A one-dimensional cluster ABCD with contact forces

The real line holds one particle A of mass 3, one particle B of mass 2, one particle C of mass 2 and one particle D of mass 2. H = Σpᵢ²/2mᵢ + Σgᵢⱼδ(xᵢ − xⱼ) over six pairs (ħ = 1), where g(AB) = −1, g(AC) = −1, g(AD) = −4, g(BC) = −1, g(BD) = −2 and g(CD) = 1. Is ABCD stable, and where is the bottom E of its spectrum?

Decimal bounds, including those on the margin of stability, are rounded outwards (lower ones down, upper ones up). Percentages come from the printed bounds.

A pair of reduced mass μ has the cusp exp(−κ|x|), with κ = −μg: κ(AB) = 1 × 6/5 = 6/5, κ(AC) = 1 × 6/5 = 6/5, κ(AD) = 4 × 6/5 = 24/5, κ(BC) = 1 × 1 = 1, κ(BD) = 2 × 1 = 2 and κ(CD) = −1 × 1 = −1. So AB is bound at −½ × 6/5 × 1 = −3/5, AC is bound at −½ × 6/5 × 1 = −3/5, AD is bound at −½ × 24/5 × 4 = −48/5, BC is bound at −½ × 1 × 1 = −1/2 and BD is bound at −½ × 2 × 2 = −2.

Hall–Post: the internal kinetic energy is the sum of the pairs' relative ones with weights (mᵢ + mⱼ)/9, and each weight divides that pair's energy. Dropping the CD repulsion leaves E ≥ −(3/5)/(5/9) − (3/5)/(5/9) − (48/5)/(5/9) − (1/2)/(4/9) − 2/(4/9) = −5013/200 = −25.0650.

Barta: E is at least the least Hψ/ψ of any positive ψ. The product ψ of the six cusps cancels every δ, and decays in each gap at the rate a = Σκ of the pairs spanning it. With vᵢ = −∂ᵢ ln ψ/mᵢ, the twelve orderings up to reflection have
ordering | a | v | Hψ/ψ = −Σ½mv² | probability
ABCD | 36/5, 9, 29/5 | −12/5, −9/10, 8/5, 29/10 | −1021/50 | 0.0129
ABDC | 36/5, 9, 6/5 | −12/5, −9/10, 39/10, 3/5 | −1251/50 | 0.0622
ACBD | 36/5, 6, 29/5 | −12/5, 3/5, 1/10, 29/10 | −871/50 | 0.0193
ACDB | 36/5, 6, 21/5 | −12/5, 3/5, 9/10, 21/10 | −711/50 | 0.0267
ADBC | 36/5, 17/5, 6/5 | −12/5, 19/10, 11/10, 3/5 | −691/50 | 0.1647
ADCB | 36/5, 17/5, 21/5 | −12/5, 19/10, −2/5, 21/10 | −841/50 | 0.0470
BACD | 21/5, 9, 29/5 | −21/10, −8/5, 8/5, 29/10 | −961/50 | 0.0221
BADC | 21/5, 9, 6/5 | −21/10, −8/5, 39/10, 3/5 | −1191/50 | 0.1066
BCAD | 21/5, 17/5, 29/5 | −21/10, 2/5, −4/5, 29/10 | −697/50 | 0.0584
BDAC | 21/5, 6, 6/5 | −21/10, −9/10, 8/5, 3/5 | −471/50 | 0.1599
CABD | 6/5, 6, 29/5 | −3/5, −8/5, 1/10, 29/10 | −631/50 | 0.1158
CBAD | 6/5, 17/5, 29/5 | −3/5, −11/10, −4/5, 29/10 | −547/50 | 0.2044
The least value, in ABDC, proves E ≥ −1251/50 = −25.0200. The probabilities go as 1/Πa, and averaging with their unrounded values gives E ≤ −14.5839.

The v need not be a gradient. Squaring ∂ᵢ + mᵢvᵢ proves E ≥ −max Σ½mv² whenever the separation speeds of two neighbours, before and after their exchange, add up to at least −2g: 2 for AB, 2 for AC, 8 for AD, 2 for BC, 4 for BD and −2 for CD. The optimum rounds to this, with v reversed and negated in mirror images.
ordering | v | Σ½mv²
ABCD | −2.13, −0.73, 1.68, 2.26 | 15.26825
ABDC | −1.93, −0.56, 3.02, 0.44 | 15.21495
ACBD | −2.21, 0.47, 0.06, 2.77 | 15.22355
ACDB | −2.49, 0.67, 0.88, 2.17 | 15.23235
ADBC | −2.59, 1.2, 1.62, 1.06 | 15.25015
ADCB | −2.25, 1.75, −0.46, 2.1 | 15.27785
BACD | −1.98, −1.38, 1.71, 2.36 | 15.2707
BADC | −1.81, −1.18, 3.11, 0.46 | 15.2484
BCAD | −2.06, 0.22, −0.87, 3.13 | 15.22425
BDAC | −2.32, −1.66, 2.05, 0.89 | 15.23385
CABD | −0.88, −1.56, −0.05, 3.29 | 15.2514
CBAD | −0.99, −1.27, −0.78, 3.43 | 15.2705
In BADC, for instance, BA has 0.63 + 1.37 = 2 with ABDC, AD has 4.29 + 3.71 = 8 with BDAC and DC has −2.65 + 0.65 = −2 with BACD. Hence E ≥ −15.27785.

For an upper bound, let the rate in a gap depend freely on the two groups that it separates: a = 7.1 for A–BCD, 4.2 for B–ACD, 1.5 for C–ABD, 6.4 for D–ABC, 8.1 for AB–CD, 6.8 for AC–BD and 4.1 for AD–BC.
ordering | probability, rounded to sum to 1 | v | Σ½mv² | contacts Σga
ABCD | 0.0180 | −71/30, −0.5, 0.85, 3.2 | 19.61 | −7.1 − 8.1 + 6.4 = −8.8
ABDC | 0.0768 | −71/30, −0.5, 3.3, 0.75 | 20.10 | −7.1 − 16.2 + 1.5 = −21.8
ACBD | 0.0215 | −71/30, 0.15, 0.2, 3.2 | 18.70 | −7.1 − 6.8 − 12.8 = −26.7
ACDB | 0.0327 | −71/30, 0.15, 1.3, 2.1 | 14.52 | −7.1 + 6.8 − 8.4 = −8.7
ADBC | 0.1518 | −71/30, 1.5, 1.3, 0.75 | 12.90 | −28.4 − 8.2 − 1.5 = −38.1
ADCB | 0.0542 | −71/30, 1.5, −0.05, 2.1 | 15.06 | −28.4 + 4.1 − 4.2 = −28.5
BACD | 0.0304 | −2.1, −1.3, 0.85, 3.2 | 17.91 | −4.2 − 8.1 + 6.4 = −5.9
BADC | 0.1299 | −2.1, −1.3, 3.3, 0.75 | 18.40 | −4.2 − 32.4 + 1.5 = −35.1
BCAD | 0.0601 | −2.1, 0.05, −23/30, 3.2 | 15.53 | −4.2 − 4.1 − 25.6 = −33.9
BDAC | 0.1547 | −2.1, −1.3, 53/30, 0.75 | 11.34 | −8.4 − 27.2 − 1.5 = −37.1
CABD | 0.1015 | −0.75, −53/30, 0.2, 3.2 | 15.52 | −1.5 − 6.8 − 12.8 = −21.1
CBAD | 0.1684 | −0.75, −1.3, −23/30, 3.2 | 13.37 | −1.5 − 4.1 − 25.6 = −31.2
The unrounded entries give E ≤ −14.9293, and sums of 3, 8 and 24 such functions give −14.9867, −15.0238 and −15.0439 (1.2 s).

Against E ≤ −15.0439, relative gaps are 67% for Hall–Post, 66% for Barta and 1.3% for the unrounded v, whose bound is −15.2469 (30 ms). Dropping the CD repulsion lowers that to −16.490. Uncertified, the optimum's multipliers (and the trial state) give probability 0.142 (0.156) to CBAD, 0.140 (0.152) to BDAC and 0.125 (0.146) to ADBC, the trial state's three likeliest orderings, while ⟨δ⟩ is 2.65 (2.71) for AB, 1.35 (1.31) for AC, 5.03 (5.01) for AD, 1.39 (1.30) for BC, 2.94 (2.86) for BD and 0.87 (1.00) for CD.

The same bound on the fragments gives thresholds of at least −14.3346 for C + ABD, −101/10 for AD + BC, at least −9.6572 for B + ACD, −13/5 for AC + BD, at least −2.2663 for D + ABC, at least −2.2365 for A + BCD and −3/5 for AB + CD. So ABCD is stable, by at least 0.7093, or about 4.7% of |E|.